Spin conditions in density-matrix bounds: FeB, (11e, 9o)

The bond length is set to 1.68 Å. H is the Coulomb Hamiltonian of 11 electrons in the 9 natural orbitals of a CASSCF/cc-pVTZ solution, averaged equally over ²A₂ and ⁴A₂, with 10 inner orbitals (6 a₁, 2 b₁, 2 b₂) kept full. This finite model is defined by its integrals in double precision, and its lower bounds say nothing about the continuum.

Orbitals (C2v labels; main atomic weights):
1 (a₁): σ; Fe 3d 59%, B 2s 32%
2 (a₁): σ*; B 2s 53%, Fe 3d 35%
3 (b₁), 4 (b₂): π; Fe 3d 69%, B 2p 30%
5 (a₁): σ; Fe 4s 55%, B 2p 27%
6 (a₁), 7 (a₂): Fe 3dδ
8 (b₁), 9 (b₂): π*; B 2p 64%, Fe 3d 31%

The determinant Φ with occupations |222212000⟩ and unpaired spins up lies at −1286.7075 hartree. E is H's lowest doublet eigenvalue, in millihartree (mEh) from there, and −E will be called the correlation energy. How much does each way of imposing the spin tighten the lower bound, and can the bounds order the doublet and the quartet of this H?

Energy bounds are rounded outwards (lower ones down, upper ones up). The gaps and percentages that follow come from the printed numbers.

⟨H⟩ is linear in the one- and two-electron density matrices (the moments), so its minimum under conditions that every state obeys is a lower bound, here certified in interval arithmetic. The minimizing moments are called the optimum. With annihilators a, occupations n = a†a and their total N, ⟨B†B⟩ ≥ 0 for any linear combination B of monomials aa (D), a†a† (Q) or a†a (G). For aaa (T1) or a†aa (T2), the three-electron terms cancel in ⟨B†B + BB†⟩ ≥ 0. T2′ is ⟨B†B + CC†⟩ ≥ 0, where C is of type a†aa and B adds single annihilators to it.

Full CI (1,488 ²A₂ functions) gives a state Ψ with the leading weights |222211100⟩ 0.668, |222111101⟩ 0.064, |221211110⟩ 0.064, |222011102⟩ 0.049, |220211120⟩ 0.049, |221111111⟩ 0.048 and occupations 1.992, 1.975, 1.724, 1.724, 1.013, 1.005, 1.005, 0.281, 0.281. By symmetry Φ has no weight in it, so the correlation energy here includes a change of configuration. Another doublet lies only about 39 mEh higher, so an optimum may resemble a mixture of states more than Ψ. Ψ proves E ≤ −261.04 and is numerically exact, so a lower bound's gap to that is its own slack. The lowest quartet (⁴A₂, led by |222211100⟩ 0.686, |222111101⟩ 0.056) is at most −270.19 and the lowest sextet (⁶A₂, led by |222111101⟩ 0.405, |221211110⟩ 0.405) is at most −202.7.

With only ⟨X(N − 11)⟩ = 0, for X = 1 or a†a, every spin is admitted, so the quartet caps the bound at −270.19. ⟨X(S_z − 1/2)⟩ = 0 admits every S ≥ 1/2, so the quartet caps that bound at −270.19. ⟨S²⟩ = 3/4 can also be put on spin-averaged moments. One can also fix ⟨S²⟩ together with any S_z of the doublet. In the top component, S_z = 1/2, which is Ψ's and has 6 ↑ and 5 ↓ electrons, ⟨S₋S₊⟩ = 3/4 − 1/2×3/2 = 0, so ⟨XS₊⟩ = 0 as well.

Lower bounds on E, with gaps over the correlation energy (– was not run):
imposed | moments | DQG | DQG+T1 | DQG+T1+T2′ | seconds | ⟨S²⟩ at DQG
no spin | 498 | −321.9 (23%) | −312.4 (20%) | −283.4 (8.6%) | 0.2/0.4/3.5 | 3.67
S², averaged | 498 | −312.9 (20%) | −303.0 (16%) | −272.76 (4.5%) | 0.2/0.4/3.2 | 0.75
S_z = 1/2 alone | 1,279 | −320.2 (23%) | −310.5 (19%) | – | 1.3/2.2 | 3.63
S², S_z = 1/2, S₊ | 1,279 | −304.3 (17%) | −292.5 (12%) | −269.92 (3.4%) | 1.3/2.2/17 | 0.75

The top component closes 17% of the averaged DQG gap.

With S_z = 1/2 alone, the DQG optimum breaks ⟨XS₊⟩ = 0 for X = a†₆↓a₆↑.
term of XS₊ | Ψ | that optimum
a†₁↑a†₆↓a₆↑a₁↓ | 0.000 | 0.016
a†₂↑a†₆↓a₆↑a₂↓ | −0.003 | 0.046
a†₃↑a†₆↓a₆↑a₃↓ | −0.009 | 0.009
a†₄↑a†₆↓a₆↑a₄↓ | −0.009 | 0.009
a†₅↑a†₆↓a₆↑a₅↓ | −0.300 | 0.218
n₆↓ − n₆↑n₆↓ | 0.190 | 0.326
a†₆↓a†₇↑a₇↓a₆↑ | 0.165 | 0.243
a†₆↓a†₈↑a₈↓a₆↑ | −0.017 | −0.005
a†₆↓a†₉↑a₉↓a₆↑ | −0.017 | −0.005
sum | 0.000 | 0.857

Even in the top component, the DQG optimum violates T1, for example on orbitals 5 [σ] and 6, 7 [Fe 3dδ]. For B = a₇↓a₆↓a₅↓ (braces are anticommutators), {B†, B} = n₅↓n₆↓n₇↓ + (1−n₅↓)(1−n₆↓)(1−n₇↓) = 1 − n₅↓ − n₆↓ − n₇↓ + n₅↓n₆↓ + n₅↓n₇↓ + n₆↓n₇↓ has the mean 0.028 in Ψ, but −0.039 in that optimum. Alone, this inequality gives E ≥ −304.0, closing 0.7% of the gap.

There too, the DQG optimum violates T2, for example on orbitals 5 [σ] and 6, 7 [Fe 3dδ]. For B = a†₅↑a₇↓a₆↓, {B†, B} = (1−n₅↑)n₆↓n₇↓ + n₅↑(1−n₆↓)(1−n₇↓) = n₅↑ − n₅↑n₆↓ − n₅↑n₇↓ + n₆↓n₇↓ has the mean 0.035 in Ψ, but −0.048 in that optimum. Alone, this inequality gives E ≥ −303.9, closing 0.9% of the gap.

With averaged moments, the DQG optimum violates T1, for example on orbitals 2 [σ*], 3, 4 [π] and 8, 9 [π*]. Take B₁ = a₉↑a₄↑a₂↓ and B₂ = a₈↑a₃↑a₂↓.
rounded mean of | averaged Ψ | DQG
{B₁†, B₁} = n₂↓n₄↑n₉↑ + (1−n₂↓)(1−n₄↑)(1−n₉↑) = 1 − n₂↓ − n₄↑ − n₉↑ + n₂↓n₄↑ + n₂↓n₉↑ + n₄↑n₉↑ | 0.036 | −0.002
{B₂†, B₂} = n₂↓n₃↑n₈↑ + (1−n₂↓)(1−n₃↑)(1−n₈↑) | 0.036 | −0.002
{B₁†, B₂} = [n₂↓ + (1−n₂↓)]a†₄↑a†₉↑a₈↑a₃↑ = a†₄↑a†₉↑a₈↑a₃↑ | −0.004 | −0.014
The last column's −0.002 for B₁ is already impossible, and the cross term makes it worse. For B = B₁ + B₂, ⟨B†B + BB†⟩ = −0.002 − 0.002 − 2×0.014 = −0.032, against 0.064 in the averaged Ψ.

The quartet is bounded with averaged moments and ⟨S²⟩ = 15/4. With the top component's bounds and the two trial energies, that encloses its height above the doublet.
conditions | quartet ≥ | at least | at most
DQG | −321.9 | −321.9 − (−261.04) = −60.86 | −270.19 − (−304.3) = 34.11
DQG+T1 | −312.3 | −312.3 − (−261.04) = −51.26 | −270.19 − (−292.5) = 22.31
DQG+T1+T2′ | −283.32 | −283.32 − (−261.04) = −22.28 | −270.19 − (−269.92) = −0.27
DQG+T1+T2′ proves that the quartet is the lower of the two in these orbitals.